Casimir inequalities for a spin-(3/2, ½) Heisenberg strip with two sites, one pentagon and one hexagon per cell

Each cell n ∈ ℤ has spins aₙ and bₙ of lengths 3/2 and ½ (ħ = 1), and

H = Σₙ [aₙ·aₙ₊₁ + aₙ·bₙ₊₁ + bₙ·aₙ₊₂].

Bound the ground-state energy per cell, e, in exact rationals by adding angular momenta.

Bounds and percentage ranges are rounded outwards (lower ends down, upper ends up), but a fraction's decimal after ≈ is rounded to the nearest. The gap and percentages come from the printed bounds.

Averaged over n, let x = ⟨aₙ·aₙ₊₁⟩ and y = ⟨aₙ·bₙ₊₁ + bₙ·aₙ₊₂⟩/2, so that e = x + 2y. A block here is two groups of spins, with one coupling inside each and one between them. The pairs in a group of total length A add up to [A(A + 1) − Σs(s + 1)]/2, and groups of lengths A ≥ B have a scalar product in [−B(A + 1), AB]. A block's lowest level, averaged over its images under the lattice's symmetries, is a linear inequality on the means, and a linear program combines these.

Single bonds give x ≥ −15/4 and y ≥ −5/4, so e ≥ −15/4 − 5/2 = −25/4 = −6.25.

Blocks of three spins:
- a₂·(a₁ + a₃) ≥ −3/2×(3 + 1), so x ≥ −3 (the last optimum had −15/4).
- b₂·(a₁ + a₄) ≥ −½×(3 + 1), so y ≥ −1 (was −5/4).
Then e = x + 2y ≥ −3 − 2 = −5. An optimal point is x = −3, y = −1.

Blocks of four spins:
- a₂·(a₁ + a₃ + b₃) ≥ −3/2×(7/2 + 1), so 2x + y ≥ −27/4 (was −7).
Then e = (1/2)(2x + y) + (3/2)y ≥ −27/8 − 3/2 = −39/8 = −4.875. An optimal point is x = −23/8, y = −1.

Blocks of five spins:
- a₃·(b₁ + a₂ + a₄ + b₄) ≥ −3/2×(4 + 1), so x + y ≥ −15/4 (was −31/8).
Then e = (x + y) + y ≥ −15/4 − 1 = −19/4 = −4.75. An optimal point is x = −11/4, y = −1. Such blocks of six gain nothing in x and y alone.

Bring in the uncoupled p = ⟨aₙ·aₙ₊₂⟩ and q = ⟨aₙ·aₙ₊₃⟩, which must cancel in the end:
- With a₁ + a₃ of length 0, 1, 2 or 3, 2 a₂·(a₁ + a₃) + a₁·a₃ is at least 0 − 15/4 = −15/4, −5 − 11/4 = −31/4, −9 − 3/4 = −39/4 or −12 + 9/4 = −39/4, so 4x + p ≥ −39/4.
- With a₁ + a₂ of length 0, 1, 2 or 3, −2 a₄·(a₁ + a₂) + 3 a₁·a₂ is at least 0 − 45/4 = −45/4, −3 − 33/4 = −45/4, −6 − 9/4 = −33/4 or −9 + 27/4 = −9/4, so 3x − 2p − 2q ≥ −45/4.
- With a₁ + a₄ of length 0, 1, 2 or 3, 4 b₂·(a₁ + a₄) + a₁·a₄ is at least 0 − 15/4 = −15/4, −4 − 11/4 = −27/4, −6 − 3/4 = −27/4 or −8 + 9/4 = −23/4, so 8y + q ≥ −27/4.
- With a₁ + a₄ of length 0, 1, 2 or 3, 6 b₂·(a₁ + a₄) + a₁·a₄ is at least 0 − 15/4 = −15/4, −6 − 11/4 = −35/4, −9 − 3/4 = −39/4 or −12 + 9/4 = −39/4, so 12y + q ≥ −39/4.
Then e = (2/11)(4x + p) + (1/11)(3x − 2p − 2q) + (1/22)(8y + q) + (3/22)(12y + q) ≥ −39/22 − 45/44 − 27/88 − 117/88 = −195/44 ≈ −4.4318. An optimal point is x = −129/44, y = −3/4, p = 87/44, q = −3/4.

Bring in the uncoupled r = ⟨aₙ·bₙ + bₙ·aₙ₊₁⟩/2 and t = ⟨aₙ·bₙ₊₂ + bₙ·aₙ₊₃⟩/2, which must cancel in the end:
- With b₁ + a₃ + a₄ of length ½, 3/2, 5/2 or 7/2, −a₁·(b₁ + a₃ + a₄) + b₁·a₃ + b₁·a₄ + a₃·a₄ is at least −3/4 − 15/4 = −9/2, −9/4 − 9/4 = −9/2, −15/4 + 1/4 = −7/2 or −21/4 + 15/4 = −3/2, so x + y − p − q − r + t ≥ −9/2.
- With a₁ + a₃ + b₃ of length ½, 3/2, 5/2 or 7/2, 7 a₂·(a₁ + a₃ + b₃) + 3 (a₁·a₃ + a₁·b₃ + a₃·b₃) is at least −35/4 − 45/4 = −20, −105/4 − 27/4 = −33, −147/4 + 3/4 = −36 or −189/4 + 45/4 = −36, so 14x + 7y + 3p + 3r + 3t ≥ −36.
- With b₁ + a₃ of length 1 or 2, −4 a₁·(b₁ + a₃) + 3 b₁·a₃ is at least −6 − 15/4 = −39/4 or −12 + 9/4 = −39/4, so 3y − 4p − 4r ≥ −39/4.
- a₁·b₃ ≤ ½×3/2, so t ≤ 3/4.
Then e = (75/649)(x + y − p − q − r + t) + (41/649)(14x + 7y + 3p + 3r + 3t) + (12/649)(3y − 4p − 4r) + (75/649)(12y + q) − (18/59)t ≥ −675/1298 − 1476/649 − 117/649 − 2925/2596 − 27/118 = −11241/2596 ≈ −4.3301.

All two-group blocks of up to six among seven consecutive spins (ordered a₁, b₁, a₂, …), with 9 unknowns, give e ≥ −4.1983 from 9 inequalities, a separate certificate that is not printed. The uncoupled p, q, r and t were picked with hindsight, by trying subsets of the means in this program's certificate.

From above, take products of blocks in which two groups at full length are coupled to their least total spin. The projection theorem gives the moments, and a bond between blocks has their product. Periods of 1, 2, 3 and 4 cells were searched.
- Single spins, repeated every two cells: point a₁, b₂ up and b₁, a₂ down. Then x = −9/4 and y = (2×3/4 − 2×3/4)/4 = 0, so e ≤ −9/4 = −2.25.
- Pairs, repeated every two cells: couple a₃ with b₁ to total spin 1, pointing up, so that ⟨b₁·a₃⟩ = −5/4, ⟨aᶻ₃⟩ = 5/4 and ⟨bᶻ₁⟩ = −1/4; likewise a₄ with b₂, pointing down. Then x = −25/16 and y = (2×5/16 − 2×5/4)/4 = −15/32, so e ≤ −5/2 = −2.5.
- Up to five spins, repeated every two cells: couple a₁ + b₃ (spin 2) with a₂ + b₂ (spin 2) to a singlet, so that, for example, ⟨a₁·a₂⟩ = −27/8, ⟨a₁·b₂⟩ = −9/8 and ⟨b₂·b₃⟩ = −3/8. Then x = (−27/8 + 0)/2 = −27/16 and y = (−2×9/8 + 2×0)/4 = −9/16, so e ≤ −45/16 = −2.8125.

Numerically, locally translation-invariant density matrices on 8 spins certify e ≥ −3.989 (2 s for the best cluster tried), and a matrix-product state of bond dimension 32 certifies e ≤ −3.757 (1 s). The gap between the rational bounds −4.1983 (from all two-group blocks) and −45/16 is 1.39, about 37% of |e| ≈ 3.757. By the numerical bounds, the rational lower bound's own error is 15 to 32% of that gap.

The matrix-product state has x = −2.246, y = −0.756, p = 0.646, q = 0.449, r = 0.228 and t = 0.591 (uncertified). Its excess over −11241/2596, which includes its own error, is the sum of each inequality's slack times its multiplier:

inequality | slack | multiplier | product
x + y − p − q − r + t ≥ −9/2 | 0.766 | 75/649 | 0.089
14x + 7y + 3p + 3r + 3t ≥ −36 | 3.659 | 41/649 | 0.231
3y − 4p − 4r ≥ −39/4 | 3.986 | 12/649 | 0.074
12y + q ≥ −39/4 | 1.127 | 75/649 | 0.130
t ≤ 3/4 | 0.159 | 18/59 | 0.049

These products, from the rounded means, add up to 0.573.

With coupling J on the y bonds, e = x + 2Jy. Leaving out the uncoupled pairs, the inequalities above give:

J | optimal x, y | e ≥
0 to 1/2 | −3, −3/4 | −3 − (3/2)J
1/2 to 4 | −11/4, −1 | −11/4 − 2J